Casimir bounds for Mn₈ as a butterfly with four outer sites

Sites 1, 2, 5, 6, 7, 8 are Mn²⁺ (s = 5/2); sites 3, 4 are Mn³⁺ (s = 2). H = Σ J Sᵢ·Sⱼ over 13 bonds (model values, cm⁻¹):
J = 6 on 1–2, 1–3, 1–4, 2–3, 2–4
J = 2 on 1–5, 1–6, 2–7, 2–8, 3–5, 3–7, 4–6, 4–8
Bound E₀, the lowest of its 1,166,400 energies, by splitting H into solvable pieces.

Bounds are rounded outwards (lower ones down, upper ones up). Gaps, the slack and its shares come from the printed numbers.

If H is a sum of pieces, E₀ is at least the sum of their lowest eigenvalues. S(A) sums the spins on the sites A, so S(A)² = Σ s(s+1) + 2Σ Sᵢ·Sⱼ. Two such spins of sizes a and b, coupled to c (written a ⊗ b → c), have S(A)·S(B) = [c(c+1) − a(a+1) − b(b+1)]/2. Images are under the 4 symmetries generated by (3 4)(5 6)(7 8) and (1 2)(5 7)(6 8).

Minimizing each bond, E₀ ≥ −6×(5/2)×(5/2 + 1) − 4×6×2×(5/2 + 1) − 4×2×(5/2)×(5/2 + 1) − 4×2×2×(5/2 + 1) = −346.5. That would need S₁·S(2…6) = −3×8.75 − 2×7 = −40.25, below its minimum −31.25.

A star is a site with some of its neighbours. A linear program shares the couplings among stars:
  2 S₁·S(2…6) ≥ −2×(5/2)×(23/2 + 1) = −62.5; likewise S₂·S(1,3,4,7,8)
  2 S₃·S(1,2,5,7) ≥ −2×2×(10 + 1) = −44; likewise S₄·S(1,2,6,8)
  S₁·S(2,3,4) ≥ −(5/2)×(13/2 + 1) = −18.75; likewise S₂·S(1,3,4)
  S₃·S(1,2) ≥ −2×(5 + 1) = −12; likewise S₄·S(1,2)
Pairs in several pieces get their full J: 2×2 + 2×1 = 6 on 1–2, 1–3 (and pairs equivalent by symmetry). So E₀ ≥ −2×62.5 − 2×44 − 2×18.75 − 2×12 = −274.5. No weights do better: ⟨Sᵢ·Sⱼ⟩ = −6.75 on 1–2; −6 on 1–3, 1–4, 2–3, 2–4; −6.25 on 1–5, 1–6, 2–7, 2–8; −5 on 3–5, 3–7, 4–6, 4–8 obeys all such inequalities at this energy. But it makes S(1,2,3)² = 23.5 + 2×(−6.75 − 2×6) = −14, below its minimum 0.

Adding triangles:
  1.5 S(1,2,3)² ≥ 0; likewise S(1,2,4)²
  S(1,3,5)² ≥ 0; likewise S(1,4,6)², S(2,3,7)² and S(2,4,8)²
  S₃·S(1,2) ≥ −2×(5 + 1) = −12; likewise S₄·S(1,2)
Pairs in several pieces get their full J: 2×3 = 6 on 1–2; 3 + 2 + 1 = 6 on 1–3 (and pairs equivalent by symmetry). Subtract the squares' s(s+1) terms, 14×8.75 + 7×6 = 164.5. So E₀ ≥ −2×12 − 164.5 = −188.5. Bicliques such as S(1,2)·S(3,4) gain nothing.

S(A)², S(B)² and S(A)·S(B) commute, so mixed pieces are solvable too, bonded or not:
  (7/20) S(1,3)·S(2,4,5,6) + (21/40) S(1,3)² + (1/20) S(2,4,5,6)² is least at 1/2 ⊗ 3/2 → 1: (7/20)×(−5/4) + (21/40)×(3/4) + (1/20)×(15/4) = 23/160 [4 images]
  (3/20) S₁·S(3,4,5,6) + (1/40) S(3,4,5,6)² is least at 5/2 ⊗ 7 → 9/2: (3/20)×(−20) + (1/40)×56 = −8/5 [2 images]
  (23/20) S(1,3)·S(2,5) + (11/8) S(1,3)² + (1/10) S(2,5)² is least at 5/2 ⊗ 5 → 5/2: (23/20)×(−15) + (11/8)×(35/4) + (1/10)×30 = −71/32 [4 images]
  −(2/5) S(3,5)·S(4,6) + (7/40) S(3,5)² + (7/40) S(4,6)² is least at 1/2 ⊗ 1/2 → 1: −(2/5)×(1/4) + (7/40)×(3/4) + (7/40)×(3/4) = 13/80 [2 images]
  −(3/10) S₁·S(7,8) + (3/40) S(7,8)² is least at 5/2 ⊗ 5 → 15/2: −(3/10)×(25/2) + (3/40)×30 = −3/2 [2 images]
  −(1/10) S₅·S(2,4) + (1/20) S(2,4)² is least at 5/2 ⊗ 5/2 → 5: −(1/10)×(25/4) + (1/20)×(35/4) = −3/16 [4 images]
  −(7/10) S₃·S₄ ≥ −(7/10)×2×2 = −14/5
Pairs in several pieces get their full J: 4×23/20 + 4×7/20 = 6 on 1–2; 11/4 + 23/20 + 21/20 + 2×7/20 + 3/20 + 2×1/10 = 6 on 1–3; 23/20 + 2×7/20 + 3/20 = 2 on 1–5; 1/5 + 2×1/10 − 1/10 − 3/10 = 0 on 1–7; 4×7/20 + 2×1/20 − 2×2/5 − 7/10 = 0 on 3–4; 23/20 + 2×7/20 + 1/10 + 1/20 = 2 on 3–5; 7/20 + 1/10 + 1/20 − 1/10 − 2/5 = 0 on 3–6; 3/20 + 2×1/10 + 1/20 − 2/5 = 0 on 5–6 (and pairs equivalent by symmetry). Subtract the squares' s(s+1) terms, (103/10)×(35/4) + (44/5)×6 = 5717/40. So E₀ ≥ 4×23/160 − 2×8/5 − 4×71/32 + 2×13/80 − 2×3/2 − 4×3/16 − 14/5 − 5717/40 = −3213/20.

Any state's mean energy bounds E₀ from above. A collinear state with 3…8 down frustrates 1–2, 3–5, 3–7, 4–6, 4–8 and gives −4×30 − 4×12.5 + 4×10 + 37.5 = −92.5. In a coupled state Sᵢ acts as gᵢS(A) (projection theorem), with g = 1 at first. Joining A to B adds the energy K times the product S(A)·S(B), where K = Σ J gᵢgⱼ over the bonds between them:
  Align S(1,7,8) to 15/2: g = 1/3.
  Align S(2,5,6) to 15/2: g = 1/3.
  Align S(3,4) to 4: g = 1/2.
  S(1,7,8) with S(2,5,6), 15/2 ⊗ 15/2 → 6: product (42 − 63.75 − 63.75)/2 = −42.75, K = 6×(1/3)×(1/3) + 4×2×(1/3)×(1/3) = 14/9, energy −66.5; g scales by 1/2 and 1/2.
  S(1,2,5,6,7,8) with S(3,4), 6 ⊗ 4 → 2: product (6 − 42 − 20)/2 = −28, K = 4×6×(1/6)×(1/2) + 4×2×(1/6)×(1/2) = 8/3, energy −224/3.
So E₀ ≤ −66.5 − 224/3 = −847/6, with S = 2.

method | certified E₀ | relative gap to −146.63
13 bonds | ≥ −346.50 | 136%
+ 78 stars | ≥ −274.50 | 87%
+ 6 triangles | ≥ −188.50 | 29%
+ 5 bicliques | ≥ −188.50 | 29%
19 pieces as above | ≥ −160.65 | 9.6%
best mixed pieces found (0.3 s) | ≥ −159.59 | 8.8%
SDP, ⟨O†O⟩ ≥ 0 for O linear in the spins (10 moments, <0.1 s) | ≥ −178.10 | 21%
SDP, O quadratic (128 moments, 0.1 s) | ≥ −148.34 | 1.2%
collinear | ≤ −92.50 | 37%
coupled | ≤ −141.16 | 3.7%
matrix-product state (80 multiplets kept, S = 1, 2 s) | ≤ −146.63 | 0

Uncertified ⟨Sᵢ·Sⱼ⟩, averaged over images, in the matrix-product state (coupled state in brackets): −2.85 (−4.75) on 1–2, −3.37 (−2.33) on 1–3, −4.75 (−4.75) on 1–5, −1.31 (−2.33) on 3–5. The last split's slack, −146.63 + 160.65 = 14.02, divides among its pieces by how far their means in that state (from unrounded correlations) exceed their minima:
piece | mean | minimum | share with images
1.15 S(1,3)·S(2,5) + 1.375 S(1,3)² + 0.1 S(2,5)² | −0.26 | −71/32 | 56%
0.35 S(1,3)·S(2,4,5,6) + 0.525 S(1,3)² + 0.05 S(2,4,5,6)² | 0.87 | 23/160 | 21%
−0.4 S(3,5)·S(4,6) + 0.175 S(3,5)² + 0.175 S(4,6)² | 0.99 | 0.1625 | 12%
−0.3 S₁·S(7,8) + 0.075 S(7,8)² | −1.13 | −1.5 | 5%
−0.1 S₅·S(2,4) + 0.05 S(2,4)² | −0.07 | −0.1875 | 3%
0.15 S₁·S(3,4,5,6) + 0.025 S(3,4,5,6)² | −1.43 | −1.6 | 2%
−0.7 S₃·S₄ | −2.709 | −2.8 | 1%